Bounds without integrals for a Morse-like well

(a) A particle on the line has H = −d²/dx² + V with V = e^(−4x) − 2e^(−x) (ħ²/2m = 1). E₀ is its lowest energy. Enclose E₀ between the extremes of local energies.
(b) As in (a), with V = e^(−4x) − 4e^(−x).

Bounds are rounded outwards (lower ones down, upper ones up). Gaps and percentages come from the rounded numbers as printed.

(a) Put y = e^(−x) > 0, so that y′ = −y and V = y⁴ − 2y.

The positive function φ = exp(−∫W dx) has the local energy U = Hφ/φ = V + W′ − W². Barta's inequality gives E₀ ≥ inf U. If φ has finite energy, its energy is an average of U, so E₀ ≤ sup U too.

With W = by + a, U = y⁴ − b²y² − (2ab + b + 2)y − a², and inf U is largest near a = 0.591 and b = −1.37. For W = 3/5 − 6y/5,
  W′ = 6y/5 and W² = 36y²/25 − 36y/25 + 9/25
  U = y⁴ − 36y²/25 + 16y/25 − 9/25
  U + 19/50 = y⁴ − 36y²/25 + 16y/25 + 1/50 = (y − 7/10)²(y² + 7y/5 + 71/2500) + (1/625)(y − 39/20)² ≥ 0
so E₀ ≥ −19/50 = −0.38.

With W = ky² + by + a, U = (1 − k²)y⁴ − 2bky³ − (2ak + b² + 2k)y² − (2ab + b + 2)y − a², and inf U is largest near a = 0.414, b = −0.967 and k = −0.670. For W = −16y²/25 − 49y/50 + 21/50,
  W′ = 32y²/25 + 49y/50 and W² = 256y⁴/625 + 784y³/625 + 1057y²/2500 − 1029y/1250 + 441/2500
  U = 369y⁴/625 − 784y³/625 + 2143y²/2500 − 123y/625 − 441/2500
  U + 24/125 = (y − 1/6)²[(369/625)(y − 661/738)² + 5177/501840] + (147/34000)(y − 89/126)² ≥ 0
so E₀ ≥ −24/125 = −0.192.

The same form can make sup U small instead. For W = −y² − 5y/6 + 1/3,
  W′ = 2y² + 5y/6 and W² = y⁴ + 5y³/3 + y²/36 − 5y/9 + 1/9
  U = −5y³/3 + 71y²/36 − 11y/18 − 1/9
  −1/9 − U = 5y³/3 − 71y²/36 + 11y/18 = (5/3)y(y − 71/120)² + 239y/8640 ≥ 0
so E₀ ≤ −1/9 < −0.111. Here W runs from −∞ to 1/3, so φ decays at both ends.

So −0.192 ≤ E₀ ≤ −0.111, a gap of 46% of the binding energy. Numerically (uncertified) E₀ ≈ −0.1774. On the same scale the lower bounds −0.380 and −0.192 miss it by 114% and 8.2%, and the upper by 37%.

(b) Put y = e^(−x) > 0, so that y′ = −y and V = y⁴ − 4y.

With W = by + a, U = y⁴ − b²y² − (2ab + b + 4)y − a², and inf U is largest near a = 1.23 and b = −1.73. For W = 5/4 − 7y/4,
  W′ = 7y/4 and W² = 49y²/16 − 35y/8 + 25/16
  U = y⁴ − 49y²/16 + 17y/8 − 25/16
  U + 25/16 = y⁴ − 49y²/16 + 17y/8 = y²(y − 1)² + 2y(y − 65/64)² + 127y/2048 ≥ 0
so E₀ ≥ −25/16 > −1.563.

With W = ky² + by + a, U = (1 − k²)y⁴ − 2bky³ − (2ak + b² + 2k)y² − (2ab + b + 4)y − a², and inf U is largest near a = 1.00, b = −1.08 and k = −0.725. For W = −11y²/15 − 16y/15 + 1,
  W′ = 22y²/15 + 16y/15 and W² = 121y⁴/225 + 352y³/225 − 74y²/225 − 32y/15 + 1
  U = 104y⁴/225 − 352y³/225 + 404y²/225 − 4y/5 − 1
  U + 9/8 = (104/225)(y² − 22y/13 + 1/2)² + (28/2925)(y − 13/14)² + 1/840 ≥ 0
so E₀ ≥ −9/8 = −1.125.

The same form can make sup U small instead. For W = −y² − 19y/20 + 1,
  W′ = 2y² + 19y/20 and W² = y⁴ + 19y³/10 − 439y²/400 − 19y/10 + 1
  U = −19y³/10 + 1239y²/400 − 23y/20 − 1
  −7/8 − U = 19y³/10 − 1239y²/400 + 23y/20 + 1/8 = (19/10)y(y − 7/8)² + (91/400)(y − 75/112)² + 659/28672 ≥ 0
so E₀ ≤ −7/8 = −0.875. Here W runs from −∞ to 1, so φ decays at both ends.

So −1.125 ≤ E₀ ≤ −0.875, a gap of 23% of the binding energy. Numerically (uncertified) E₀ ≈ −1.1023. On the same scale the lower bounds −1.563 and −1.125 miss it by 42% and 2.1%, and the upper by 21%.